13 strictly correlated electrons in a super-Gaussian cloud with a Gaussian core

In continuous three-dimensional space, 13 electrons have a density ρ that is the sum of a part ∝ exp(−r²), holding 1, and a part ∝ exp(−r³/27), holding 12. Pairs at distance d repel with w = 1/d. V is the least mean repulsion of any plan, a joint distribution of the 13 positions with density ρ.

Bounds on V and on integrals are rounded outwards (lower ones down, upper ones up), and percentages come from the printed numbers unless stated otherwise. The tangent's constant term is rounded down.

For a closed-form bound, project each position stereographically to a unit vector X in four dimensions, with r = 2.3 on the equator. Then 1/d = cc′/|X − X′| for c² = 4.6/(5.29 + r²). By its tangent in |X − X′|² near 1.45², 1/|X − X′| is at least 0.7064 + 0.328 X·X′. The pair sums are squares of Σc and ΣcX less self-terms, and a mean square is at least the squared mean. With ∫ρc ≥ 8.284, ∫ρc² ≤ 5.503 and |∫ρcX| ≥ 0.44, this gives V ≥ ½[0.7064(8.284² − 5.503) + 0.328(0.44² − 5.503)] ≥ 21.4.

Upper bounds. The mean number N(r) within r is 1, 2, … at r = 1.06, 1.44, 1.74, 1.99, 2.22, 2.44, 2.66, 2.87, 3.10, 3.35, 3.64, 4.06. Cut ρ into 2600 thin shells of equal weight, deal them into 200 equally likely configurations, optimize each one's angles and rotate it at random. Placing electrons at N(r) = t, 1 + t, 2 + t, … for 0 < t < 1 gives V ≤ 22.7983, the zigzag t, 2 − t, 2 + t, 4 − t, 4 + t, … gives 22.7614, and annealing the deal gives 22.7550 (8 s).

Lower bounds. Suppose w ≥ g = u(r) + u(r′) + Σ_{l≤L} K_l(r, r′) P_l(cos θ) at all radii and mutual angles θ, where each kernel K_l is positive semidefinite. Summed over all pairs and self-pairs, its term is a sum of squared multipole moments, which average at least those of ρ (zero for l > 0). So V ≥ 12∫ρu + ½∬ρρK₀ − ½Σ∫ρK_l(r, r). A semidefinite program finds g in 20 radial splines, and interval arithmetic checks it everywhere, lowering it slightly where needed. Gaps to the best plan are relative to its repulsion:
L | unknowns | V ≥ | gap | time | g at r = r′ = 2.5
0 | 210 | 16.6149 | 27% | 2 s | 0.200
1 | 420 | 21.4928 | 5.5% | 5 s | 0.282 + 0.123 cos θ
2 | 630 | 22.3965 | 1.6% | 7 s | 0.307 + 0.160 cos θ + 0.053 P₂
3 | 840 | 22.7110 | 0.19% | 8 s | 0.324 + 0.192 cos θ + 0.089 P₂ + 0.030 P₃
4 | 1050 | 22.7306 | 0.11% | 17 s | 0.330 + 0.202 cos θ + 0.104 P₂ + 0.041 P₃ + 0.009 P₄
6 | 1470 | 22.7311 | 0.11% | 22 s | 0.330 + 0.202 cos θ + 0.104 P₂ + 0.041 P₃ + 0.009 P₄
Terms of g under 0.0005 in size are left out.

So 22.7311 ≤ V ≤ 22.7550. What follows is uncertified. In the best plan, multipole fluctuations account for 3% of the unrounded gap (l = 0), 4% (l = 1), 7% (l = 2), 4% (l = 3) and 8% (l = 4). The rest is any other l, w − g on the plan's pairs, and discretization.

The bound's derivative approximates the Kantorovich potential v = δV/δρ; a trap −v would balance the repulsion. The last three columns are averages over the best plan, for an electron at r and for the count within r:
r | N(r) | ρ | v − v(4.8) | r² × outward force | distance to nearest neighbour | count's variance
0.57 | 0.20 | 0.24 | 2.79 | 0.13 | 1.9 | 0.2
0.86 | 0.59 | 0.19 | 2.65 | 0.41 | 1.9 | 0.2
1.4 | 1.89 | 0.12 | 2.29 | 1.47 | 2.0 | 0.5
1.8 | 3.24 | 0.093 | 1.98 | 2.64 | 2.1 | 0.3
2.1 | 4.45 | 0.077 | 1.73 | 3.66 | 2.1 | 0.6
2.4 | 5.80 | 0.064 | 1.49 | 4.65 | 2.2 | 0.5
2.7 | 7.21 | 0.051 | 1.25 | 5.63 | 2.4 | 0.5
3 | 8.59 | 0.039 | 1.02 | 6.51 | 2.5 | 0.7
3.3 | 9.83 | 0.028 | 0.815 | 7.29 | 2.6 | 0.1
3.7 | 11.16 | 0.016 | 0.560 | 8.22 | 2.8 | 0.4
4.3 | 12.37 | 0.0056 | 0.231 | 9.24 | 3.2 | 0.5
4.8 | 12.80 | 0.0018 | 0 | 9.83 | 3.7 | 0.2

How closely the rounded series for g follow w at r = r′ = 2.5:
θ | w | L = 1 | L = 2 | L = 4 | L = 6
15° | 1.532 | 0.401 | 0.509 | 0.658 | 0.658
30° | 0.773 | 0.389 | 0.479 | 0.583 | 0.583
45° | 0.523 | 0.369 | 0.433 | 0.488 | 0.488
60° | 0.400 | 0.344 | 0.380 | 0.397 | 0.397
75° | 0.329 | 0.314 | 0.327 | 0.328 | 0.328
90° | 0.283 | 0.282 | 0.281 | 0.281 | 0.281
105° | 0.252 | 0.250 | 0.244 | 0.252 | 0.252
120° | 0.231 | 0.221 | 0.220 | 0.231 | 0.231
150° | 0.207 | 0.175 | 0.202 | 0.207 | 0.207
180° | 0.200 | 0.159 | 0.200 | 0.200 | 0.200

Each program's dual is a relaxed pair distribution. In any plan 13 + 2⟨Σ_{i<j} P_l(cos θ)⟩ is a mean square, but these distributions need to keep it nonnegative only for l ≤ L:
l | L = 1 | L = 2 | L = 4 | L = 6 | plan
1 | 0.3 | 0.03 | 0.04 | 0.03 | 0.02
2 | −61 | 1.6 | 1.1 | 1.1 | 1.1
3 | 30 | −51 | 2.9 | 3 | 3
4 | 63 | 69 | 1.6 | 1.5 | 1.1
5 | −7 | 2.3 | 19 | 21 | 28
6 | −22 | 43 | 34 | 35 | 23